The order of the low levels of BLi⁶⁺ at R = 2.5 bohr

Two electrons move in the continuum around fixed nuclei: B and Li are a distance R apart, where R = 2.5. In atomic units Ĥ = h₁ + h₂ + 1/r₁₂, with h = −∇²/2 − 5/r_B − 3/r_Li. Energies omit the nuclear repulsion, 15/2.5 = 6. The point group is C∞v, of whose rotations about the z axis only multiples of 45° are used to sort the states. Levels are numbered 1¹Σ⁺, 2¹Σ⁺, … in each sector. How much of their order can be proved?

Bounds are rounded outwards (lower ones down, upper ones up). Gaps come from the printed numbers.

The states of h below −2.02 are counted by the eigenvalues above 1 of its Birman–Schwinger kernel. Expanding that in 1300 Sturmians, with a bound on the rest, shows that eigenvalue number 19 is at most 0.958, so there are only 18: 8×σ + 4×π + δ. Gaussian orbitals |i⟩ approximate those, and 3×σ + π more allow for correlation. Bounds on their residuals prove h ≥ Σ eᵢ|i⟩⟨i| − 2.02(1 − P), where P projects on all 23. These are the main ones used below, with their radius about the centre of charge, their mean inverse distance from each kind of centre (which shows where they sit) and their e:

orbital | √⟨r²⟩ | ⟨1/r_B⟩ | ⟨1/r_Li⟩ | e
1σ | 0.996 | 5.00 | 0.40 | −13.704
2σ | 1.62 | 0.41 | 2.96 | −6.526
3σ | 1.03 | 1.18 | 0.64 | −4.668
1π | 1.37 | 1.25 | 0.41 | −4.306
4σ | 1.8 | 1.28 | 0.33 | −4.091
2π | 1.8 | 0.52 | 0.77 | −3.070
6σ | 2.5 | 0.40 | 0.71 | −2.674

Without repulsion a configuration has its bare energy, the sum of its e. A state with an electron outside P is only known to lie above −13.704 − 2.02 = −15.724, a ceiling on every bound from these orbitals. Bazley's projection restores part of the repulsion: by Cauchy–Schwarz, 1/r₁₂ is at least the operator that is (Q r₁₂ Q)⁻¹ on a set Q of configurations and 0 elsewhere, so that replacement lowers every level. Here Q holds all 529 products, and the true Ĥ in the same space gives upper bounds (24 s). Each gap is relative to the level's distance below the one-electron ion at −13.701.

level | leading configuration (uncertified) | its bare energy | lower | upper | gap
1¹Σ⁺ | (1σ)² 99% | −13.704 − 13.704 = −27.408 | −24.734 | −24.415 | 3.0%
2¹Σ⁺ | 1σ 2σ over 99% | −13.704 − 6.526 = −20.230 | −19.823 | −19.813 | 0.16%
1³Σ⁺ | 1σ 2σ over 99% | −13.704 − 6.526 = −20.230 | −19.823 | −19.813 | 0.16%
2³Σ⁺ | 1σ 3σ 95% | −13.704 − 4.668 = −18.372 | −17.460 | −17.435 | 0.67%
3¹Σ⁺ | 1σ 3σ 93% | −13.704 − 4.668 = −18.372 | −17.377 | −17.314 | 1.7%
1³Π | 1σ 1π 94% | −13.704 − 4.306 = −18.010 | −16.995 | −16.956 | 1.2%
1¹Π | 1σ 1π 89% | −13.704 − 4.306 = −18.010 | −16.929 | −16.862 | 2.1%
3³Σ⁺ | 1σ 4σ 96% | −13.704 − 4.091 = −17.795 | −16.822 | −16.788 | 1.1%
4¹Σ⁺ | 1σ 4σ 93% | −13.704 − 4.091 = −17.795 | −16.722 | −16.640 | 2.8%
2³Π | 1σ 2π 93% | −13.704 − 3.070 = −16.774 | −16.294 | −16.264 | 1.2%
2¹Π | 1σ 2π 88% | −13.704 − 3.070 = −16.774 | −16.279 | −16.239 | 1.6%
4³Σ⁺ | 1σ 6σ 92% | −13.704 − 2.674 = −16.378 | −16.031 | −16.011 | 0.87%
5¹Σ⁺ | 1σ 6σ 91% | −13.704 − 2.674 = −16.378 | −16.029 | −16.007 | 0.95%

The same calculation puts every other level at −15.942 or above, so exactly 5·1 + 2·2 + 4·3 + 2·6 = 33 states lie lower, counting each level's spin and spatial degeneracy. The proved order is 1¹Σ⁺ < {2¹Σ⁺, 1³Σ⁺} < 2³Σ⁺ < 3¹Σ⁺ < 1³Π < 1¹Π < 3³Σ⁺ < 4¹Σ⁺ < {2³Π, 2¹Π} < {4³Σ⁺, 5¹Σ⁺}, with overlapping enclosures in braces.

Separate Temple–Lehmann bounds with correlated Gaussians narrow 1¹Σ⁺ to [−24.4333468, −24.4333364], 2¹Σ⁺ to [−19.813835, −19.813741], 1³Σ⁺ to [−19.814139, −19.814016] and 1³Π to [−16.96625, −16.96501]. That sharpens the order to 1¹Σ⁺ < 1³Σ⁺ < 2¹Σ⁺ < 2³Σ⁺ < 3¹Σ⁺ < 1³Π < 1¹Π < 3³Σ⁺ < 4¹Σ⁺ < {2³Π, 2¹Π} < {4³Σ⁺, 5¹Σ⁺}.

Where one configuration makes up at least half of both a triplet and a singlet of the same symmetry, the best of these enclosures test Hund's rule. The means are those of the pure configuration in each spin:

configuration | levels | ⟨r₁₂⟩ | ⟨1/r₁₂⟩ | singlet − triplet | lower level
1σ 2σ | 1³Σ⁺, 2¹Σ⁺ | 2.50, 2.50 | 0.412, 0.412 | [0.000181, 0.000398] | triplet
1σ 3σ | 2³Σ⁺, 3¹Σ⁺ | 1.22, 1.19 | 0.999, 1.17 | [0.058, 0.146] | triplet
1σ 1π | 1³Π, 1¹Π | 1.08, 1.03 | 1.13, 1.30 | [0.03601, 0.10425] | triplet
1σ 4σ | 3³Σ⁺, 4¹Σ⁺ | 1.15, 1.11 | 1.04, 1.25 | [0.066, 0.182] | triplet
1σ 2π | 2³Π, 2¹Π | 2.33, 2.32 | 0.508, 0.525 | [−0.015, 0.055] | undecided
1σ 6σ | 4³Σ⁺, 5¹Σ⁺ | 2.93, 2.93 | 0.395, 0.402 | [−0.018, 0.024] | undecided